Ising model on the centred square lattice, with J₁, J₂, J₂′, J₃, J₃′ and J₄

The infinite centred square lattice consists of the integer points (x, y), of type A where x + y is even and B where it is odd, with metric R² = x² + y². Each site has a spin σ = ±1, and H = Σ J σᵢσⱼ, counting each pair once, with couplings labelled by symmetry class.

class | R² | example | pairs per site
1 | 1 | (0,0) to (1,0), A–B | 2
2 | 2 | (0,0) to (1,1), A–A | 1
2′ | 2 | (1,0) to (0,1), B–B | 1
3 | 4 | (0,0) to (2,0), A–A | 1
3′ | 4 | (−1,0) to (1,0), B–B | 1
4 | 5 | (0,0) to (2,1), A–B | 4

Bound the ground-state energy per site, E₀, for (J₁, J₂, J₂′, J₃, J₃′, J₄) = (3, 3, 1, −2, 1, −1), (−4, 1, 1, −1, −1, 1), (12, −11, 9, −2, 9, 1), (−4, 3, −2, 3, −4, 1) and (5, −4, 3, 3, 2, −1).

With spatial averages C = ⟨σᵢσⱼ⟩, the energy per site is E = 2J₁C₁ + J₂C₂ + J₂′C₂′ + J₃C₃ + J₃′C₃′ + 4J₄C₄. An inequality that holds in every state of a small cluster can be averaged over all the cluster's symmetry images. That makes it a linear constraint on these moments in any configuration, periodic or not. Below, a, b, c, … are the values on a cluster's sites, in order, and brackets give the classes of their pairs. Each step adds a constraint that the last optimum violates, and minimizes E again. The steps were picked from a wider search, with the final certificate known.

For (3, 3, 1, −2, 1, −1), E = 6C₁ + 3C₂ + C₂′ − 2C₃ + C₃′ − 4C₄. Term by term, E ≥ −17 at the moments (C₁, C₂, C₂′, C₃, C₃′, C₄) = (−1, −1, −1, 1, −1, 1).
On the right triangle a (0,0), b (1,0), c (1,1) [ab, bc in class 1; ac in 2], ⟨(a+b+c)²⟩ = 3 + 4C₁ + 2C₂ ≥ 1, as the sum is odd, so L₁ = 1 + 2C₁ + C₂ ≥ 0. It was −2 at the last optimum; now linear programming gives E ≥ −11 at (−1, 1, −1, 1, −1, 1).
On the right triangle a (0,0), b (2,0), c (0,1) [ac in 1; ab in 3; bc in 4], (a−b+c)² ≥ 1 gives L₂ = 1 + C₁ − C₃ − C₄ ≥ 0. It was −2; now E ≥ −9 at (0, −1, −1, 0, −1, 1).
On (0,−1), (2,0), (1,1) [bc in 2; ab, ac in 4], (b+c−a)² ≥ 1 gives L₃ = 1 + C₂ − 2C₄ ≥ 0. It was −2; now E ≥ −7 at (−1, 1, −1, −1, −1, 1).
On (−1,0), (1,0), (0,1) [ac, bc in 2′; ab in 3′], (a+b+c)² ≥ 1 gives L₄ = 1 + 2C₂′ + C₃′ ≥ 0. It was −2; now E ≥ −6 at (−1, 1, 0, −1, −1, 1).
The certificate is E + 6 = 2L₁ + 2L₂ + L₃ + (1/2)L₄ + (1/2)(1 + C₃′), in which no term is negative. From above, a search of periodic cells suggests σ = −1 only at (0,0), (1,0), (0,2), (0,3), with periods (2,2), (2,−2) (8-site 2×2 cell). Per cell 8 of 16, 8 of 8, 4 of 8, 0 of 8, 8 of 8 and 16 of 32 pairs are antiparallel, and the moments are (0, −1, 0, 1, −1, 0), so E₀ = −6.
Relative to the ordering energy (a uniformly random configuration’s energy minus this one’s), 6, the gap went 183%, 83%, 50%, 17%, 0, and dropping one constraint reopens it to 67% (L₁), 67% (L₂), 33% (L₃) or 17% (L₄). The simpler choice of σ = −1 only where y ≡ 0 mod 2 (4-site √2×√2 cell) has moments (0, −1, −1, 1, 1, 0), so the certificate's nonzero term is 1 + C₃′ = 2, and it lies (1/2)·2 = 1 above the lower bound.

For (−4, 1, 1, −1, −1, 1), E = −8C₁ + C₂ + C₂′ − C₃ − C₃′ + 4C₄. With L₁ to L₄, E ≥ −16 at (1, −1, −1, 1, 1, −1).
On (0,0), (1,0), (0,1) [ab, ac in 1; bc in 2′], (b+c−a)² ≥ 1 gives L₅ = 1 − 2C₁ + C₂′ ≥ 0. It was −2; now E ≥ −14 at (1, −1, 1, 1, 1, −1).
On the sites of L₁, (a−b+c)² ≥ 1 gives L₆ = 1 − 2C₁ + C₂ ≥ 0. It was −2; now E ≥ −12 at (1, 1, 1, 1, 1, −1).
On the sites of L₂, (b+c−a)² ≥ 1 gives L₇ = 1 − C₁ − C₃ + C₄ ≥ 0. It was −2; now E ≥ −10 at (1, 1, 1, −1, 1, −1).
On (0,0), (1,0), (2,0) [ab, bc in 1; ac in 3], (a−b+c)² ≥ 1 gives L₈ = 1 − 2C₁ + C₃ ≥ 0. It was −2; now E ≥ −8 at (1/3, −1/3, −1/3, −1/3, 1, −1).
On (0,0), (0,1), (2,1) [ab in 1; bc in 3′; ac in 4], (a−b+c)² ≥ 1 gives L₉ = 1 − C₁ − C₃′ + C₄ ≥ 0. It was −4/3; now E ≥ −20/3 at (1/3, −1/3, −1/3, −1/3, −1/3, −1).
On the sites of L₃, (a+b+c)² ≥ 1 gives L₁₀ = 1 + C₂ + 2C₄ ≥ 0. It was −4/3; now E ≥ −6 at (1/2, 0, 0, 0, 0, −1/2).
The certificate is E + 6 = L₅ + (1/2)L₆ + 2L₇ + L₈ + L₉ + (1/2)L₁₀. Take σ = −1 only where y ≡ 0, 1 mod 4 (8-site cell). Per cell 4 of 16, 4 of 8, 4 of 8, 4 of 8, 4 of 8 and 24 of 32 pairs are antiparallel, which matches the optimum, so E₀ = −6.
Relative to the ordering energy, 6, the gap went 167%, 133%, 100%, 67%, 33%, 11%, 0, and dropping one constraint reopens it to 8.3% (L₅), 11% (L₆), 67% (L₇), 33% (L₈), 17% (L₉) or 11% (L₁₀). For general couplings the multipliers are J₂′ on L₅, (3J₂ − J₁ − J₂′ − J₃ − J₃′ − 6J₄)/4 on L₆, (J₃′ + 2J₄ − J₁ − J₂ − J₂′ − J₃)/2 on L₇, (J₃ + J₃′ + 2J₄ − J₁ − J₂ − J₂′)/2 on L₈, −J₃′ on L₉ and (J₁ + J₂ + J₂′ + J₃ + J₃′ + 6J₄)/4 on L₁₀. Varying J₂ alone, the proof holds for 1/3 ≤ J₂ ≤ 3. Above 3 the structure is beaten by σ = −1 only where y ≡ 0 mod 2 (4-site √2×√2 cell), with moments (0, −1, −1, 1, 1, 0).

For (12, −11, 9, −2, 9, 1), E = 24C₁ − 11C₂ + 9C₂′ − 2C₃ + 9C₃′ + 4C₄. With L₁ to L₁₀, E ≥ −50 at (−1, 1, 0, 1, −1, −1).
On (−1,0), (0,0), (1,0) [ab, bc in 1; ac in 3′], (a+b+c)² ≥ 1 gives L₁₁ = 1 + 2C₁ + C₃′ ≥ 0. It was −2; now E ≥ −41 at (−1, 1, −1, 1, 1, −1).
On the sites of L₅, (a+b+c)² ≥ 1 gives L₁₂ = 1 + 2C₁ + C₂′ ≥ 0. It was −2; now E ≥ −89/3 at (−1/3, 1, −1/3, 1/3, −1/3, −1).
On (0,0), (2,1), (1,2) [bc in 2′; ab, ac in 4], (a+b+c)² ≥ 1 gives L₁₃ = 1 + C₂′ + 2C₄ ≥ 0. It was −4/3; now E ≥ −85/3 at (−1/3, 1, −1/3, 1, −1/3, −1/3).
On a (0,0), b (1,0), c (0,1), d (2,1), e (1,2) [ab, ac in 1; bc, bd, ce, de in 2′; be, cd in 3′; ad, ae in 4], ⟨(a+b+c+d+e)²⟩ = 5 + 4C₁ + 8C₂′ + 4C₃′ + 4C₄ ≥ 1, so L₁₄ = 1 + C₁ + 2C₂′ + C₃′ + C₄ ≥ 0. It was −2/3; now E ≥ −27 at (−1/2, 1, 0, 1, 0, −1/2).
The certificate is E + 27 = 7L₁₁ + 4L₁₂ + L₁₃ + 2L₁₄ + 11(1 − C₂) + 2(1 − C₃). Take σ = −1 only at (1,0), (1,2), (0,3), with periods (2,2), (2,−2) (8-site 2×2 cell). Per cell 12 of 16, 0 of 8, 4 of 8, 0 of 8, 4 of 8 and 24 of 32 pairs are antiparallel, which matches the optimum, so E₀ = −27.
Relative to the ordering energy, 27, the gap went 85%, 52%, 9.9%, 4.9%, 0, and dropping one constraint reopens it to 52% (L₁₁), 15% (L₁₂) or 4.9% (L₁₄). Dropping just L₁₃ costs nothing. As C₃′ = (1/2)L₁₁ − (3/4)L₁₂ − (1/4)L₁₃ + (1/2)L₁₄, any configuration within ε of E₀ has −(1/4)ε ≤ C₃′ ≤ (1/4)ε.

For (−4, 3, −2, 3, −4, 1), E = −8C₁ + 3C₂ − 2C₂′ + 3C₃ − 4C₃′ + 4C₄. With L₁ to L₁₄, E ≥ −12 at (0, −1, 1, −1, 1, 0).
On (0,0), (2,0), (1,1) [ac, bc in 2; ab in 3], (a+b+c)² ≥ 1 gives L₁₅ = 1 + 2C₂ + C₃ ≥ 0. It was −2; now E ≥ −28/3 at (1/3, −1/3, 1, −1/3, 1, 1/3).
On the centred square a (1,−1), b (0,0), c (1,0), d (2,0), e (1,1) [ac, bc, cd, ce in 1; ab, ad, be, de in 2; ae, bd in 3], ⟨(a+b−c+d+e)²⟩ = 5 − 8C₁ + 8C₂ + 4C₃ ≥ 1, so L₁₆ = 1 − 2C₁ + 2C₂ + C₃ ≥ 0. It was −2/3; now E ≥ −9 at (0, 0, 1, −1, 1, 0).
The certificate is E + 9 = (1/2)L₈ + 4L₉ + (3/2)L₁₆ + 2(1 − C₂′) + (1 + C₃). Take σ = +1 only where x − y ≡ 0 mod 4 (4-site cell). Per cell 4 of 8, 2 of 4, 0 of 4, 4 of 4, 0 of 4 and 8 of 16 pairs are antiparallel, which matches the optimum, so E₀ = −9.
Relative to the ordering energy, 9, the gap went 33%, 3.7%, 0, and dropping one constraint reopens it to 11% (L₈), 33% (L₉) or 3.7% (L₁₆). For general couplings the multipliers are (−2J₁ − J₂ − 4J₄)/2 on L₈, 4J₄ on L₉, J₂/2 on L₁₆, −J₂′ on (1 − C₂′), J₁ + J₃ + 2J₄ on (1 + C₃) and −J₃′ − 4J₄ on (1 − C₃′). Varying J₄ alone, the proof holds for 1/2 ≤ J₄ ≤ 1.

For (5, −4, 3, 3, 2, −1), E = 10C₁ − 4C₂ + 3C₂′ + 3C₃ + 2C₃′ − 4C₄. With L₁ to L₁₆, E ≥ −16 at (−1, 1, 1, −1, 1, 1).
On (−1,0), (0,0), (1,1) [ab in 1; bc in 2; ac in 4], (a+b−c)² ≥ 1 gives L₁₇ = 1 + C₁ − C₂ − C₄ ≥ 0. It was −2; now E ≥ −32/3 at (−1/3, 1/3, −1/3, −1, −1/3, 1/3).
On the sites of L₈, (a+b+c)² ≥ 1 gives L₁₈ = 1 + 2C₁ + C₃ ≥ 0. It was −2/3; now E ≥ −9 at (0, 1, 0, −1, −1, 0).
On the sites of L₁₅, (a+b−c)² ≥ 1 gives L₁₉ = 1 − 2C₂ + C₃ ≥ 0. It was −2; now E ≥ −44/5 at (−1/5, 1/5, −1/5, −3/5, −3/5, 3/5).
On the sites of L₁₃, (b+c−a)² ≥ 1 gives L₂₀ = 1 + C₂′ − 2C₄ ≥ 0. It was −2/5; now E ≥ −26/3 at (−1/3, 1/3, −1/3, −1/3, −1/3, 1/3).
On the centred square a (0,−1), b (−1,0), c (0,0), d (1,0), e (0,1) [ac, bc, cd, ce in 1; ab, ad, be, de in 2′; ae, bd in 3′], ⟨(a+b+c+d+e)²⟩ = 5 + 8C₁ + 8C₂′ + 4C₃′ ≥ 1, so L₂₁ = 1 + 2C₁ + 2C₂′ + C₃′ ≥ 0. It was −2/3; now E ≥ −8 at (−1/4, 1/4, 0, −1/2, −1/2, 1/2).
On a (0,0), b (2,0), c (0,1), d (1,1), e (1,2) [ac, cd, de in 1; ad, bd in 2; ce in 2′; ab in 3; ae, bc, be in 4], ⟨(c+d+e−a−b)²⟩ = 5 + 2C₁ − 4C₂ + 2C₂′ + 2C₃ − 6C₄ ≥ 1, so L₂₂ = 2 + C₁ − 2C₂ + C₂′ + C₃ − 3C₄ ≥ 0. It was −3/4; now E ≥ −37/5 at (−2/5, 2/5, 0, −1/5, −1/5, 1/5).
On a (0,0), b (2,0), c (0,1), d (1,1), e (2,1), f (1,2) [ac, be, cd, de, df in 1; ad, bd in 2; cf, ef in 2′; ab in 3; ce in 3′; ae, af, bc, bf in 4], ⟨(c+2d+e+f−a−b)²⟩ = 9 + 8C₁ − 8C₂ + 4C₂′ + 2C₃ + 2C₃′ − 8C₄ ≥ 1, so L₂₃ = 4 + 4C₁ − 4C₂ + 2C₂′ + C₃ + C₃′ − 4C₄ ≥ 0. It was −2/5; now E ≥ −7 at (−1/2, 1/2, 0, 0, 0, 0).
The certificate is E + 7 = (1/2)L₁₁ + 2L₁₈ + (1/2)L₂₁ + L₂₃. Take σ = −1 only where 2x + y ≡ 0, 1 mod 4 (8-site cell). Per cell 12 of 16, 4 of 8, 4 of 8, 4 of 8, 4 of 8 and 8 of 32 pairs are antiparallel, and the moments are (−1/2, 0, 0, 0, 0, 1/2), so E₀ = −7.
Relative to the ordering energy, 7, the gap went 129%, 52%, 29%, 26%, 24%, 14%, 5.7%, 0, and dropping one constraint reopens it to 7.1% (L₁₁), 24% (L₁₈), 4.8% (L₂₁) or 5.7% (L₂₃). The simpler choice of σ = −1 only where x − y ≡ 0, 1 mod 4 (4-site cell) has moments (0, 0, 0, −1, −1, 0), so the certificate's nonzero term is L₂₃ = 2, and it lies 2 above the lower bound.

The searches whose results were kept took 0.8 s.